Ground-state bootstrap of an anharmonic well in a magnetic field

A spinless particle of unit mass and charge moves in ℝ², with ħ = 1, in a uniform field B = 3 across the plane. H = ½(p − A)² + V, with A = ½B(−y, x) and
  V = 0.5x² + 0.5x⁴ + 2y² + 0.5y⁴ − 0.25x³.
Bound the ground energy E₀ on both sides.

Bounds, including those on V and trial energies, are rounded outwards (lower ones down, upper ones up). Widths, growth factors and percentages come from the printed numbers, and keep two significant digits.

Expanded,
  H = 0.5p_x² + 0.5p_y² − 1.5xp_y + 1.5yp_x + 0.5x⁴ + 0.5y⁴ − 0.25x³ + 1.625x² + 3.125y².
Means are averaged over the symmetry y → −y with complex conjugation. The equations of motion are
  i[H, x] = p_x + 1.5y
  i[H, y] = p_y − 1.5x
  i[H, p_x] = 1.5p_y − 2x³ + 0.75x² − 3.25x
  i[H, p_y] = −1.5p_x − 2y³ − 6.25y
and stationarity gives
  O = y: ⟨p_y⟩ − 1.5⟨x⟩ = 0
  O = p_x: 1.5⟨p_y⟩ − 2⟨x³⟩ + 0.75⟨x²⟩ − 3.25⟨x⟩ = 0
  O = xy: ⟨xp_y⟩ + ⟨yp_x⟩ − 1.5⟨x²⟩ + 1.5⟨y²⟩ = 0
  O = xp_x: ⟨p_x²⟩ + 1.5⟨xp_y⟩ + 1.5⟨yp_x⟩ − 2⟨x⁴⟩ + 0.75⟨x³⟩ − 3.25⟨x²⟩ = 0
  O = yp_y: ⟨p_y²⟩ − 1.5⟨xp_y⟩ − 1.5⟨yp_x⟩ − 2⟨y⁴⟩ − 6.25⟨y²⟩ = 0
No operator lowers the ground energy, so ⟨O†[H, O]⟩ ≥ 0:
  O = x − iy: −⟨xp_y⟩ + ⟨yp_x⟩ + 1.5⟨x²⟩ + 1.5⟨y²⟩ + 1 ≥ 0
  O = p_x + ip_y: −1.5⟨p_x²⟩ − 1.5⟨p_y²⟩ + 2⟨x³p_y⟩ − 2⟨y³p_x⟩ − 0.75⟨x²p_y⟩ + 3.25⟨xp_y⟩ − 6.25⟨yp_x⟩ + 3⟨x²⟩ + 3⟨y²⟩ − 0.75⟨x⟩ + 4.75 ≥ 0
  O = p_x − ip_y: 1.5⟨p_x²⟩ + 1.5⟨p_y²⟩ − 2⟨x³p_y⟩ + 2⟨y³p_x⟩ + 0.75⟨x²p_y⟩ − 3.25⟨xp_y⟩ + 6.25⟨yp_x⟩ + 3⟨x²⟩ + 3⟨y²⟩ − 0.75⟨x⟩ + 4.75 ≥ 0
  O = p_x − ix: −⟨p_x²⟩ + 1.5⟨xp_y⟩ − 1.5⟨yp_x⟩ − 2⟨x⁴⟩ + 0.75⟨x³⟩ − 0.25⟨x²⟩ − 0.75⟨x⟩ + 2.125 ≥ 0
  O = p_y − iy: −⟨p_y²⟩ + 1.5⟨xp_y⟩ − 1.5⟨yp_x⟩ − 2⟨y⁴⟩ − 3.25⟨y²⟩ + 3.625 ≥ 0

The lowest Landau level and V ≥ −0.001, which a sum of squares proves, give E₀ ≥ 1.499. With mixed moments, H equals 2.17 + v†Gv, where the positive pivots of G's Gaussian elimination show that it is a sum of squares:
  v = (p_y, ip_x, y², x², iy, x, 1), G = [0.5, −0.3352, 0, 0, −1.276, −0.75, 0; −0.3352, 0.5, 0, −0.0259, 0.75, 0.9638, −0.02973; 0, 0, 0.5, 0, 0, 0, −0.08895; 0, −0.0259, 0, 0.5, 0.01, −0.125, −0.1438; −1.276, 0.75, 0, 0.01, 3.3029, 1.737, 0.0114; −0.75, 0.9638, 0, −0.125, 1.737, 1.9126, −0.0259; 0, −0.02973, −0.08895, −0.1438, 0.0114, −0.0259, 0.0698], pivots ≈ 0.50, 0.28, 0.50, 0.50, 0.0062, 0.0022, 0.0076
So E₀ ≥ 2.17.

By themselves, squares O†O with O above weight 2 add nothing, since their leading terms can't cancel. They count in the rows that impose both ⟨O†O⟩ ≥ 0 and ⟨O†[H, O]⟩ ≥ 0. The weights are 1 for x and y and 2 for each momentum. The table has the least and greatest ⟨H⟩ that the constraints allow, for all O up to a weight, from exactly checked semidefinite duals. The width between them is relative to E₀ − min V ≈ 2.28.

constraints | free moments | lower | upper | width | seconds
squares only | 16 | 2.17 | none | — | 0.02
both, weight 2 | 13 | 2.17 | 2.46 | 0.13 | 0.04
both, weight 3 | 27 | 2.28119 | 2.2875 | 0.0028 | 0.1
both, weight 4 | 43 | 2.2815494 | 2.281578 | 1.3×10⁻⁵ | 0.4
both, weight 5 | 70 | 2.28155053 | 2.28155055 | 8.8×10⁻⁹ | 2

A trial state with 46 oscillator states a mode gives E₀ ≤ 2.28155054. With constraints left out at weight 3, each bound's distance from the opposite end of the best interval, [2.28155053, 2.28155054], grows by the factor in brackets:

restriction | lower | upper
momenta appear in no product | 2.2777 (×11) | 2.46 (×30)
no O above weight 2 mixes variables | 2.28063 (×2.6) | 2.2892 (×1.3)
⟨O†[H, O]⟩ ≥ 0 only to weight 2, stationarity kept | 2.17 (×310) | 2.46 (×30)
⟨O†O⟩ only to weight 2 | 2.185 (×270) | 2.46 (×30)

With ⟨H⟩ at most the trial state's energy, the constraints bound other means, beside uncertified values.

mean of | certified at weight 3 | an optimum with squares only
L = xp_y − yp_x | [0.0317, 0.0335] | 0.058
x² + y² | [0.4355, 0.4369] | 0.49
x | [0.0726, 0.0764] | 0.082
x² − y² | [0.0861, 0.0879] | 0.13
(x² + y²)² | [0.3763, 0.3794] | 0.24

The trial states (x + iy)ᵐ exp(−(x² + y²)/4v) have energies
  m = 0: 0.25/v + 4.75v + 3v² ≤ 2.320 at v = 0.2
  m = 1: 0.5/v − 1.5 + 9.5v + 9v² ≤ 3.260 at v = 0.2
At B = 0, weight 3 and a trial state put the ground energy in [1.76517, 1.76595], so the diamagnetic shift is in [0.515600, 0.516381]. Keeping the zero-field state adds B²⟨x² + y²⟩/8 ≈ 0.6010, which is 16% above the shift's upper bound. In other fields, at weight 3:

B | E₀ | ⟨xp_y − yp_x⟩
1.5 | [1.9048, 1.9143] | [0.0145, 0.0213]
4.5 | [2.8107, 2.8147] | [0.0414, 0.0514]
6 | [3.4265, 3.4292] | [0.052, 0.063]